A gap from dropping squares of the density: two Ge–H σ bonds and one Ge–N σ bond of the molecule [NH2][GeH2][NH2] with the three bonds at N3 each 24° out of plane

The molecule GeH₆N₂ (SMILES [NH2][GeH2][NH2], with its heavy atoms numbered from the left), with the three bonds at N3 each 24° out of plane. Bond lengths in Å: Ge–N3 1.81; Ge–H6, Ge–H7 1.51. We keep 6 electrons in 6 delocalized RHF/def2-SVP orbitals, named by their main parts, and freeze the other 46. Filled in the mean field: 1 = σ(Ge–N3) + σ(Ge–H7) + σ(Ge–H6), 2 = σ(Ge–N3) − σ(Ge–H7) − σ(Ge–H6), 3 = σ(Ge–H7) − σ(Ge–H6). Empty: 4 = σ*(Ge–N3) + σ*(Ge–H6), 5 = σ*(Ge–N3) − σ*(Ge–H7) − σ*(Ge–H6), 6 = σ*(Ge–N3) + σ*(Ge–H7) − σ*(Ge–H6).
H = Σ h_pq E_pq + ½ Σ (pq|rs) (E_pq E_rs − δ_qr E_ps), where E_pq = a†_p↑ a_q↑ + a†_p↓ a_q↓. It is defined by these rounded integrals, in millihartree, with h_pq = h_qp and (pq|rs) = (qp|rs) = (rs|pq). Any others are small, and are set to zero.
h11 = −2460, h22 = −2211, h33 = −2075, h44 = −1639, h55 = −1557, h66 = −1472, h12 = −31, h13 = −4, h14 = −71, h15 = 68, h16 = −21, h23 = 14, h24 = 60, h25 = −62, h26 = 2, h34 = 2, h35 = 1, h36 = −23, h45 = 59, h46 = −39, h56 = 7
(11|11) = 490, (11|22) = 384, (11|33) = 313, (11|44) = 431, (11|55) = 306, (11|66) = 347, (22|22) = 389, (22|33) = 361, (22|44) = 358, (22|55) = 359, (22|66) = 340, (33|33) = 416, (33|44) = 295, (33|55) = 391, (33|66) = 353, (44|44) = 421, (44|55) = 294, (44|66) = 328, (55|55) = 416, (55|66) = 343, (66|66) = 365
(12|12) = 125, (13|13) = 55, (14|14) = 77, (15|15) = 21, (16|16) = 29, (23|23) = 107, (24|24) = 56, (25|25) = 52, (26|26) = 33, (34|34) = 20, (35|35) = 71, (36|36) = 55, (45|45) = 19, (46|46) = 43, (56|56) = 57
(11|12) = 103, (11|13) = −9, (11|14) = −18, (11|15) = −17, (11|16) = −5, (11|23) = −19, (11|24) = −67, (11|25) = 14, (11|26) = −13, (11|36) = 30, (11|46) = 39, (11|56) = −6, (22|12) = 1, (22|13) = −14, (22|14) = −13, (22|15) = −11, (22|16) = −4, (22|23) = 20, (22|24) = −10, (22|25) = 7, (22|26) = −12, (22|34) = 11, (22|35) = −12, (22|36) = −13, (22|45) = −15, (22|56) = 17, (33|12) = −71, (33|13) = 24, (33|14) = 22, (33|15) = 8, (33|16) = 7, (33|23) = −10, (33|24) = 28, (33|25) = −20, (33|26) = 9, (33|34) = 2, (33|35) = 19, (33|36) = −36, (33|45) = −27, (33|46) = −13, (33|56) = −15, (44|12) = 74, (44|13) = −32, (44|14) = −9, (44|15) = −16, (44|16) = −13, (44|23) = 14, (44|24) = −52, (44|25) = 14, (44|26) = −19, (44|34) = −4, (44|35) = −20, (44|36) = 27, (44|45) = −1, (44|46) = 10, (44|56) = 13, (55|12) = −70, (55|13) = 24, (55|14) = 21, (55|15) = −9, (55|16) = 3, (55|23) = −14, (55|24) = 31, (55|25) = 11, (55|26) = 17, (55|35) = 18, (55|36) = −32, (55|45) = −16, (55|46) = −8, (55|56) = −11, (66|12) = −10, (66|13) = 10, (66|14) = 17, (66|15) = −2, (66|16) = 17, (66|23) = −1, (66|24) = 4, (66|25) = −3, (66|26) = 1, (66|34) = 4, (66|35) = 1, (66|36) = 5, (66|45) = −13, (66|46) = 4, (66|56) = −4
(12|13) = −14, (12|14) = −46, (12|15) = −1, (12|16) = −13, (12|23) = −18, (12|24) = −65, (12|25) = 1, (12|26) = −16, (12|35) = −1, (12|36) = 33, (12|45) = 21, (12|46) = 38, (12|56) = −4, (13|14) = 4, (13|15) = 1, (13|16) = 7, (13|23) = −68, (13|24) = 3, (13|26) = 23, (13|34) = −6, (13|35) = 43, (13|36) = −4, (13|45) = 4, (13|46) = 28, (13|56) = −44, (14|15) = −4, (14|16) = 19, (14|23) = 5, (14|24) = 34, (14|25) = 13, (14|26) = 20, (14|34) = −16, (14|35) = −1, (14|36) = 13, (14|45) = −8, (14|46) = −19, (14|56) = −7, (15|16) = −2, (15|23) = −1, (15|24) = 8, (15|25) = −29, (15|26) = −1, (15|34) = 2, (15|35) = 9, (15|36) = −19, (15|45) = −3, (15|46) = −7, (15|56) = −6, (16|23) = 7, (16|24) = 18, (16|25) = 1, (16|26) = −6, (16|34) = 11, (16|35) = −15, (16|36) = 6, (16|45) = −8, (16|46) = 3, (16|56) = 7, (23|24) = 20, (23|25) = −5, (23|26) = −32, (23|34) = 20, (23|35) = −66, (23|36) = −3, (23|45) = −16, (23|46) = −44, (23|56) = 68, (24|25) = −4, (24|26) = 5, (24|34) = 5, (24|35) = −11, (24|36) = −22, (24|45) = −9, (24|46) = −26, (24|56) = 11, (25|26) = 11, (25|34) = −10, (25|35) = −8, (25|36) = 34, (25|45) = 15, (25|46) = 9, (25|56) = 6, (26|34) = −17, (26|35) = 36, (26|36) = 4, (26|45) = 8, (26|46) = 8, (26|56) = −28, (34|35) = −16, (34|36) = −11, (34|45) = −9, (34|46) = 1, (34|56) = 17, (35|36) = −10, (35|45) = 7, (35|46) = 26, (35|56) = −53, (36|45) = 16, (36|46) = 13, (45|46) = 10, (45|56) = −8, (46|56) = −25

The aim is a proved window on the lowest singlet level, with a gap that comes from an operator below H whose levels can be written down. The exact low levels and their states were computed first, by diagonalization. No proof relies on them, but they were used to pose the problem, and help to choose where to start, which bounds to try or keep and when to stop. A ket such as |22ud00⟩ is the normalized, spin-adapted configuration with those occupations n1, n2, …, where u and d are single electrons that raise and lower the running spin by ½ (Condon–Shortley phases, creators in orbital order). Numbers are shown rounded, so 0.00 need not be exactly zero, and bounds are rounded outwards. Any number whose inputs aren't all shown comes from unrounded values, and a list of the lowest or largest may stop within a tie.

Setting up
E₁ ≤ E₂ ≤ … are the levels of H on the 175 singlet configurations of 6 electrons.
Measure energies from ⟨222000|H|222000⟩ = 2h11 + 2h22 + 2h33 + (11|11) + (22|22) + (33|33) + 4(11|22) + 4(11|33) + 4(22|33) − 2(12|12) − 2(13|13) − 2(23|23) = −2·2460 − 2·2211 − 2·2075 + 490 + 389 + 416 + 4·384 + 4·313 + 4·361 − 2·125 − 2·55 − 2·107 = −8539. The mean field of |222000⟩, F_pq = h_pq + Σ_r n_r [(pq|rr) − ½(pr|rq)], has F11 = −756, F22 = −564, F33 = −473, F44 = 376, F55 = 411 and F66 = 491, with the rest at most 2 in size.
The lowest diagonal energies:
  |222000⟩ at 0
  ⟨22ud00|H|22ud00⟩ = F44 − F33 − (33|44) + 2(34|34) = 376 + 473 − 295 + 2·20 = 594
  ⟨22u0d0|H|22u0d0⟩ = F55 − F33 − (33|55) + 2(35|35) = 411 + 473 − 391 + 2·71 = 635
  ⟨2u2d00|H|2u2d00⟩ = F44 − F22 − (22|44) + 2(24|24) = 376 + 564 − 358 + 2·56 = 694

A trial state for E₁
Let ψ be the normalized lowest state in a trial space of selected configurations, with the mean μ (an upper bound), the residual r = (H − μ)ψ and the variance σ² = |r|². Select |222000⟩. Then μ = 0.0 and σ² = 40450. Adding a configuration f, with residual r and Δ = H_ff − μ, should lower μ by the second-order gain √(Δ²/4 + r²) − Δ/2 ≈ r²/Δ. Each addition cancels its share of σ², but brings new residuals.
Candidates to add:
  |220020⟩: r = 71, Δ = 1178, gain 4.3, share 12%
  |220002⟩: r = 55, Δ = 1407, gain 2.1, share 7%
  |2ud0ud⟩: r = −70, Δ = 1469.5, gain 3.3, share 12%
  |202200⟩: r = 56, Δ = 1370, gain 2.3, share 8%
  |202020⟩: r = 52, Δ = 1423, gain 1.9, share 7%
  |ud2200⟩: r = −48, Δ = 1557, gain 1.5, share 6%
  |022200⟩: r = 77, Δ = 1605, gain 3.7, share 15%
Add all but |202020⟩ and |ud2200⟩, the best five of these for μ. Then μ = −15.87 and σ² = 20200. If the first level is E and the second is at least β > μ, then ⟨(H − E)(H − β)⟩ ≥ 0 gives Temple's bound E ≥ μ − σ²/(β − μ), whose last term is the loss.

Dropping every square
For any occupations ν, put ρ_pp = n_p − ν_p and, for p < q, ρ_pq = E_pq + E_qp. With a and b running over these pairs, H = c + Σ u_a ρ_a + W, where W = ½ Σ (a|b) ρ_a ρ_b and u_pq = h_pq + Σ_r [ν_r (pq|rr) − ½(pr|rq)]. Any part of W with a positive definite matrix is a sum of squares and can be dropped, as in Onsager's argument.
Take ν from |222000⟩, so that u_pq = F_pq + ½ Σ_r (ν_r − 1)(pr|rq):
  u11 = −756 + ½(490 + 125 + 55 − 77 − 21 − 29) = −484.5
  u22 = −564 + ½(125 + 389 + 107 − 56 − 52 − 33) = −324
  u33 = −473 + ½(55 + 107 + 416 − 20 − 71 − 55) = −257
  u44 = 376 + ½(77 + 56 + 20 − 421 − 19 − 43) = 211
  u55 = 411 + ½(21 + 52 + 71 − 19 − 416 − 57) = 237
  u66 = 491 + ½(29 + 33 + 55 − 43 − 57 − 365) = 317
  u14 = 0 + ½(−18 − 65 − 6 + 9 + 3 − 3) = −40
  u12 = 17.5, u15 = 19.5, u16 = −8.5, u23 = −2.5, u24 = −5.5, u25 = −17, u26 = −6.5, u34 = 7, u35 = 3, u36 = −7, u45 = 8, u46 = 3.5, u56 = 2
There W has the mean ½ Σ (pq|pq)⟨ρ_pq²⟩ = 77 + 21 + 29 + 56 + 52 + 33 + 20 + 71 + 55 = 414, so c = −414. The rounded matrix (a|b) is positive definite, by an exact check, once 1.5 is added to each (pq|pq) with p < q. As ρ_pq² ≤ 4, this shows that W ≥ −½·1.5·4·15 = −45. That leaves the one-electron operator 1672 + Σ u_pq E_pq. Rotating the orbitals to diagonalize u turns its diagonal into −489.3, −322.8, −257.1, 211.5, 239.8 and 317.5. The lowest fillings in this sector:
  222000, one singlet: 1672 − 2·489.3 − 2·322.84 − 2·257.1 = −466.5
  221100, one singlet: −466.5 + 257.1 + 211.5 = 2.1
  221010, one singlet: −466.5 + 257.1 + 239.8 = 30.4
So E₁ ≥ −467 and E₂ ≥ 2. With β = 2, E₁ ≥ −15.87 − 20200/17.9 = −1150.

Keeping the Coulomb terms
For a diagonal bound, keep back C = ½κ Σ (pp|qq) ρ_pp ρ_qq − ½η Σ ρ_pp² from W, and borrow ½ε ρ_pq² for each p < q, with ε large enough that the rest is positive definite given Σ ρ_pp = 0. Since ρ_pq is at most m = 2 − |n_p + n_q − 2| in size, H is at least the diagonal B = c + Σ u_pp ρ_pp + C − Σ |u_pq| m − ½ε Σ m². Scan 21 pairs of κ and η. With β for level 2 of B, these rows have the best pair and some others:
  κ = 0 and η = 0: ε = 1.5, β = −153.5
  κ = 0.5 and η = 0: ε = 186.5, β = −4428
  κ = 0.8 and η = 0: ε = 807.5, β = −23030
  κ = 1 and η = 5: ε = 8931.5, β = −266747
  κ = 1 and η = 10: ε = 4360.5, β = −129632
  κ = 1 and η = 20: ε = 2075.5, β = −61112
  κ = 1 and η = 40: ε = 933, β = −26897
With κ = 0 and η = 0, an exact check allows ε = 1.5, and B is lowest in this sector for these occupations:
  222000, one singlet: −414 + 0 + 0 − 228 − 27 = −669
  221100, one singlet: −414 + 468 + 0 − 186.5 − 21 = −153.5
  221010, one singlet: −414 + 494 + 0 − 190 − 21 = −131
So E₁ ≥ −669 and E₂ ≥ −154. With β = −154, which isn't above μ, there's no bound yet.

Giving the squares back to the lowest configurations
On |222000⟩, |22ud00⟩, |22u0d0⟩, |2u20d0⟩, |2u2d00⟩, |22u00d⟩ and |2u200d⟩, B is −669, −153.5, −131, −97.5, −89, −72 and −9.5, whereas H_ff is 0, 594, 635, 720, 694, 721 and 781. On the rest, B ≥ 43. Of six such sets of lowest configurations that were tried, this one best combines a wide gap with a small matrix.
Let i and j run over a model space, and on the span of the other configurations let H be at least a diagonal matrix with entries b_f > e. Completing the square in their amplitudes folds them into the effective Hamiltonian M_ij = H_ij − Σ_f H_if H_fj/(b_f − e) (Löwdin's partitioning). As H − e has no more negative eigenvalues than M − e, and M falls as e rises, level k is at least the lesser of e and M's k-th eigenvalue.
Fold into |222000⟩, |22ud00⟩, |22u0d0⟩, |2u20d0⟩, |2u2d00⟩, |22u00d⟩ and |2u200d⟩, with b_f = B_f and e = 40. This e is a round value near the best one, which was found numerically. The largest terms:
  |220ud0⟩: couplings −23, −48, 7, −20, 66, 43, 0; H_ff = 1181, b_f − e = 338.5
  |220020⟩: couplings 71, 9.9, −1.4, 93, 0, −75, 0; H_ff = 1178, b_f − e = 355
  |2200ud⟩: couplings −14, 42, −49, 3, 0, −18, 66; H_ff = 1302, b_f − e = 420
  |2ud200⟩: couplings −7.1, 102, 9, 9, 33, 26, −1; H_ff = 1448, b_f − e = 380.5
  |2ud020⟩: couplings 11, −15, −97, −35, −7, −6, 53; H_ff = 1366, b_f − e = 394.5
  |202200⟩: couplings 56, −28, 0, −13, −62, 0, −37; H_ff = 1370, b_f − e = 439
  |u22d00⟩: couplings 0, −1, −6, 5, −5, −2, 2; H_ff = 855, b_f − e = 4
Then:
  M11 = 0 − 71²/355 − 70²/428.5 − 77²/705 − … = −83
  M22 = 594 − 102²/380.5 − 64²/349 − 64²/397.5 − … = 497
  M33 = 635 − 97²/394.5 − 6²/4 − 59²/591.5 − … = 560
  M44 = 720 − 93²/355 − 68²/513.5 − 54²/436.5 − … = 632
  M37 = 4 + 97·53/394.5 + 49·66/420 + 6·2/4 + … = 32
M's lower triangle:
  |222000⟩: −83
  |22ud00⟩: 6, 497
  |22u0d0⟩: 3, −15, 560
  |2u20d0⟩: −13, −9, 2, 632
  |2u2d00⟩: −3, −3, −22, 12.4, 612
  |22u00d⟩: −1, −17, −15, 26.4, −13, 650
  |2u200d⟩: −4, 0.00, 32, 9, 13, 13, 709
Its lowest eigenvalues are −83, 490, 545, 605 and 631. So E₂ ≥ 40. With β = 40, E₁ ≥ −15.87 − 20200/55.9 = −378.
Keeping squares within bonds was also tried, and gives β = −118 (computed), so it isn't used.

Improving the trial state for E₁
The largest |r| are 54 on |ud2200⟩, 50 on |202020⟩ and 43 on |2udu0d⟩. Totals above each cut:
  above 50: one configuration, gain 1.9, share 15%
  above 30: seven configurations, gain 8.2, share 64%
  above 20: 14 configurations, gain 11, share 87%
  above 10: 21 configurations, gain 12, share 94%
Add all above 20, and then any whose new residuals are above it, which takes the trial space from six to 21 configurations. Then μ = −27.8 and σ² = 3440. So E₁ ≥ −27.795 − 3440/67.8 = −79. From here, aim for a window of at most 2 on E₁.
The largest |r| are 19 on |220200⟩, 18 on |220u0d⟩ and 17 on |2020ud⟩. This step's goal is to bring the window on E₁ below 1.8. A cut on |r| at 5 was tried but passed over, as a residual lies almost exactly on the cut. Of the others that were tried (10, 3 and 2), take the highest that meets the goal. Add all above 2, and then any whose new residuals are above it, which takes the trial space from 21 to 105 configurations. Then μ = −30.06 and σ² = 40.6. So E₁ ≥ −30.0599 − 40.6/70.1 = −30.64.

Result
So E₁ lies in [−30.64, −30.05], a window of 0.59. Diagonalization gives E₁ = −30.081 and E₂ = 529 (computed).
Temple's loss with each β, for the states with σ² = 20200 and 40.6:
  no squares kept, β = 2: 1100 and 1.3
  Coulomb terms, β = −154: no bound
  folding, β = 40: 360 and 0.58
  the exact E₂, β = 529: 37 and 0.073

A second case: two Ge–H σ bonds and one Ge–N σ bond of the molecule [NH2][GeH2][NH2] with the three bonds at N3 each 32° out of plane

The molecule GeH₆N₂ (SMILES [NH2][GeH2][NH2], with its heavy atoms numbered from the left), with the three bonds at N3 each 32° out of plane. Bond lengths in Å: Ge–N3 1.81; Ge–H6, Ge–H7 1.51. We keep 6 electrons in 6 localized RHF/def2-SVP orbitals, and freeze the other 46. Filled in the mean field: 1 = σ(Ge–N3), 2 = σ(Ge–H7), 3 = σ(Ge–H6). Empty: 4 = σ*(Ge–N3), 5 = σ*(Ge–H7), 6 = σ*(Ge–H6).
Now H has these integrals:
h11 = −2351, h22 = −2183, h33 = −2160, h44 = −1590, h55 = −1540, h66 = −1537, h12 = −90, h13 = −58, h14 = −28, h15 = −29, h16 = −14, h23 = −96, h24 = −38, h25 = −69, h26 = −42, h34 = −31, h35 = −52, h36 = −72, h45 = −47, h46 = −56, h56 = −75
(11|11) = 663, (11|22) = 267, (11|33) = 250, (11|44) = 468, (11|55) = 299, (11|66) = 290, (22|22) = 580, (22|33) = 264, (22|44) = 295, (22|55) = 483, (22|66) = 279, (33|33) = 580, (33|44) = 293, (33|55) = 280, (33|66) = 483, (44|44) = 402, (44|55) = 311, (44|66) = 311, (55|55) = 448, (55|66) = 294, (66|66) = 449
(12|12) = 5, (13|13) = 4, (14|14) = 102, (15|15) = 16, (16|16) = 12, (23|23) = 6, (24|24) = 18, (25|25) = 109, (26|26) = 14, (34|34) = 19, (35|35) = 15, (36|36) = 110, (45|45) = 27, (46|46) = 25, (56|56) = 17
(11|12) = 13, (11|13) = 6, (11|14) = −105, (11|15) = −30, (11|16) = −25, (11|23) = 4, (11|24) = 33, (11|25) = 41, (11|26) = −5, (11|34) = 30, (11|36) = 43, (11|45) = 62, (11|46) = 42, (11|56) = −16, (22|12) = −2, (22|13) = 2, (22|14) = 35, (22|15) = 35, (22|16) = −4, (22|23) = 6, (22|24) = 4, (22|25) = −79, (22|26) = −10, (22|34) = −14, (22|35) = 37, (22|36) = 38, (22|45) = 1, (22|46) = −25, (22|56) = 23, (33|12) = 2, (33|13) = −2, (33|14) = 37, (33|15) = 1, (33|16) = 28, (33|23) = 6, (33|24) = −15, (33|25) = 39, (33|26) = 36, (33|34) = 3, (33|35) = −11, (33|36) = −79, (33|45) = −24, (33|46) = −2, (33|56) = 24, (44|12) = 7, (44|13) = 5, (44|14) = −40, (44|15) = −14, (44|16) = −9, (44|23) = 9, (44|24) = 10, (44|25) = 39, (44|26) = 4, (44|34) = 10, (44|35) = 6, (44|36) = 40, (44|45) = 24, (44|46) = 18, (44|56) = −4, (55|12) = 1, (55|13) = 3, (55|14) = 28, (55|15) = 26, (55|16) = −2, (55|23) = 4, (55|24) = 7, (55|25) = −56, (55|26) = −7, (55|34) = −6, (55|35) = 25, (55|36) = 38, (55|45) = 3, (55|46) = −13, (55|56) = 12, (66|12) = 5, (66|13) = 1, (66|14) = 29, (66|15) = 1, (66|16) = 20, (66|23) = 4, (66|24) = −6, (66|25) = 38, (66|26) = 24, (66|34) = 7, (66|35) = −8, (66|36) = −56, (66|45) = −12, (66|46) = 1, (66|56) = 13
(12|13) = 1, (12|14) = 6, (12|15) = 5, (12|16) = −1, (12|24) = 7, (12|25) = 12, (12|26) = −1, (12|34) = 2, (12|35) = −1, (12|36) = 1, (12|45) = 7, (12|56) = −3, (13|14) = 7, (13|16) = 4, (13|24) = 2, (13|25) = 1, (13|34) = 6, (13|35) = −1, (13|36) = 10, (13|46) = 7, (13|56) = −2, (14|15) = 28, (14|16) = 18, (14|23) = 2, (14|24) = −4, (14|25) = 7, (14|26) = 2, (14|34) = −4, (14|35) = 1, (14|36) = 7, (14|45) = −20, (14|46) = −12, (15|16) = 1, (15|24) = 5, (15|25) = −5, (15|26) = −3, (15|34) = −3, (15|35) = 4, (15|36) = 1, (15|45) = 3, (15|46) = −8, (15|56) = 2, (16|24) = −3, (16|26) = 4, (16|34) = 5, (16|35) = −3, (16|36) = −3, (16|45) = −8, (16|46) = 6, (16|56) = 2, (23|24) = −4, (23|25) = 11, (23|26) = 7, (23|34) = −4, (23|35) = 7, (23|36) = 10, (23|45) = −2, (23|46) = −2, (23|56) = 5, (24|25) = −1, (24|26) = −9, (24|34) = 8, (24|35) = −2, (24|36) = 2, (24|45) = 17, (24|46) = 6, (24|56) = −6, (25|26) = 12, (25|34) = 1, (25|35) = −6, (25|36) = 7, (25|45) = 6, (25|46) = 1, (25|56) = −7, (26|34) = −3, (26|35) = 4, (26|36) = −6, (26|45) = −7, (26|46) = −1, (26|56) = 10, (34|35) = −8, (34|45) = 7, (34|46) = 17, (34|56) = −6, (35|36) = 12, (35|46) = −7, (35|56) = 10, (36|45) = 1, (36|46) = 9, (36|56) = −9, (45|46) = 5, (45|56) = −6, (46|56) = −6

The aim is a proved window on the lowest singlet level, with a gap that comes from an operator below H whose levels can be written down. Again the exact levels and states were used to pose the problem, and help to choose where to start, which bounds to try or keep and when to stop.

Setting up
E₁ ≤ E₂ ≤ … are the levels of H on the 175 singlet configurations of 6 electrons.
Measure energies from ⟨222000|H|222000⟩ = 2h11 + 2h22 + 2h33 + (11|11) + (22|22) + (33|33) + 4(11|22) + 4(11|33) + 4(22|33) − 2(12|12) − 2(13|13) − 2(23|23) = −2·2351 − 2·2183 − 2·2160 + 663 + 580 + 580 + 4·267 + 4·250 + 4·264 − 2·5 − 2·4 − 2·6 = −8471. The mean field of |222000⟩ has F11 = −663, F22 = −552, F33 = −562, F44 = 383, F55 = 444, F66 = 431, F12 = −75, F13 = −50, F23 = −77, F45 = 12, F46 = −35 and F56 = −38, with the rest at most 2 in size.
The lowest diagonal energies:
  |222000⟩ at 0
  ⟨2u2d00|H|2u2d00⟩ = F44 − F22 − (22|44) + 2(24|24) = 383 + 552 − 295 + 2·18 = 676 (σ(Ge–H7) → σ*(Ge–N3))
  ⟨22ud00|H|22ud00⟩ = F44 − F33 − (33|44) + 2(34|34) = 383 + 562 − 293 + 2·19 = 690 (σ(Ge–H6) → σ*(Ge–N3))
  ⟨22u00d|H|22u00d⟩ = F66 − F33 − (33|66) + 2(36|36) = 431 + 562 − 483 + 2·110 = 730 (σ(Ge–H6) → σ*(Ge–H6))
  |2u20d0⟩ at 731

A trial state for E₁
Select |222000⟩. Then μ = 0.0 and σ² = 40200.
Candidates to add:
  |220002⟩ (σ(Ge–H6)² → σ*(Ge–H6)²): r = 110, Δ = 1303, gain 9.2, share 30%
  |202020⟩ (σ(Ge–H7)² → σ*(Ge–H7)²): r = 109, Δ = 1306, gain 9.0, share 30%
  |022200⟩ (σ(Ge–N3)² → σ*(Ge–N3)²): r = 102, Δ = 1489, gain 7.0, share 26%
  |022ud0⟩: r = 39.6, Δ = 1738, gain 0.90, share 4%
Add |220002⟩, |202020⟩ and |022200⟩, the best three of these for μ. Then μ = −24.9 and σ² = 8720.

Dropping every square
Take ν from |222000⟩, so that u_pq = F_pq + ½ Σ_r (ν_r − 1)(pr|rq):
  u11 = −663 + ½(663 + 5 + 4 − 102 − 16 − 12) = −392
  u22 = −552 + ½(5 + 580 + 6 − 18 − 109 − 14) = −327
  u33 = −562 + ½(4 + 6 + 580 − 19 − 15 − 110) = −339
  u44 = 383 + ½(102 + 18 + 19 − 402 − 27 − 25) = 225.5
  u55 = 444 + ½(16 + 109 + 15 − 27 − 448 − 17) = 268
  u66 = 431 + ½(12 + 14 + 110 − 25 − 17 − 449) = 253.5
  u14 = −2 + ½(−105 + 7 + 6 + 40 − 3 − 6) = −32.5
  u12 = −67, u13 = −46.5, u15 = −11.5, u16 = −13, u23 = −68.5, u24 = −4.5, u25 = −19, u26 = −11, u34 = −5.5, u35 = −11.5, u36 = −19.5, u45 = 11, u46 = −37, u56 = −40.5
There W has the mean ½ Σ (pq|pq)⟨ρ_pq²⟩ = 102 + 16 + 12 + 18 + 109 + 14 + 19 + 15 + 110 = 415, so c = −415. The rounded matrix (a|b) is positive definite, by an exact check, once 1 is added to each (pq|pq) with p < q. As ρ_pq² ≤ 4, this shows that W ≥ −½·1·4·15 = −30. That leaves the one-electron operator 1671 + Σ u_pq E_pq. Rotating the orbitals to diagonalize u turns its diagonal into −480.1, −260.7, −320.9, 199.0, 314.5 and 237.2. The lowest fillings in this sector:
  222000, one singlet: 1671 − 2·480.1 − 2·260.7 − 2·320.9 = −452.4
  212100, one singlet: −452.4 + 260.7 + 199.0 = 7.3
  212001, one singlet: −452.39 + 260.71 + 237.24 = 45.6
So E₁ ≥ −453 and E₂ ≥ 7. With β = 7, E₁ ≥ −24.9 − 8720/31.9 = −299.

Keeping the Coulomb terms
Scan 21 pairs of κ and η. With β for level 2 of B, these rows have the best pair and some others:
  κ = 0 and η = 0: ε = 1, β = −261.5
  κ = 0.5 and η = 0: ε = 54, β = −983
  κ = 0.8 and η = 0: ε = 304.5, β = −8472
  κ = 1 and η = 5: ε = 7458.5, β = −223089
  κ = 1 and η = 10: ε = 3672.5, β = −109524
  κ = 1 and η = 20: ε = 1779.5, β = −52764
  κ = 1 and η = 40: ε = 833, β = −24429
With κ = 0 and η = 0, an exact check allows ε = 1, and B is lowest in this sector for these occupations:
  222000, one singlet: −415 + 0 + 0 − 256 − 18 = −689
  212001, one singlet: −415 + 580.5 + 0 − 413 − 14 = −261.5
  212100, one singlet: −415 + 552.5 + 0 − 371.5 − 14 = −248
So E₁ ≥ −689 and E₂ ≥ −262. With β = −262, which isn't above μ, there's no bound yet.
Keeping squares within bonds was also tried, and gives β = −174 (computed), so it isn't used. Treating the lowest few configurations exactly was also tried, and gives β = −189 in the best try (computed), so it isn't used.

Improving the trial state for E₁
The largest |r| are 45 on |022ud0⟩, 33 on |022u0d⟩ and 24 on |2200ud⟩. Totals above each cut:
  above 30: two configurations, gain 1.8, share 36%
  above 20: four configurations, gain 2.5, share 49%
  above 10: 22 configurations, gain 4.6, share 89%
  above 5: 35 configurations, gain 5.2, share 98%
Add all above 10, and then any whose new residuals are above it, which takes the trial space from four to 27 configurations. Then μ = −29.6 and σ² = 1010. So E₁ ≥ −29.59 − 1015/36.6 = −57.4. From here, aim for a window of at most 1 on E₁.
The largest |r| are 9.3 on |u22d00⟩, 9.0 on |u2d200⟩ and 8.0 on |2uud0d⟩. This step's goal is to bring the window on E₁ below 0.92. Of the cuts on |r| that were tried (5, 3, 2 and 1), take the highest that meets the goal. Add all above 1, and then any whose new residuals are above it, which takes the trial space from 27 to 112 configurations. Then μ = −30.309 and σ² = 14.2. So E₁ ≥ −30.3088 − 14.15/37.3 = −30.689.

Result
So E₁ lies in [−30.689, −30.308], a window of 0.381. Diagonalization gives E₁ = −30.3156 and E₂ = 522 (computed).
Temple's loss with each β, for the states with σ² = 8720 and 14.2:
  no squares kept, β = 7: 270 and 0.38
  Coulomb terms, β = −262: no bound
  the exact E₂, β = 522: 16 and 0.026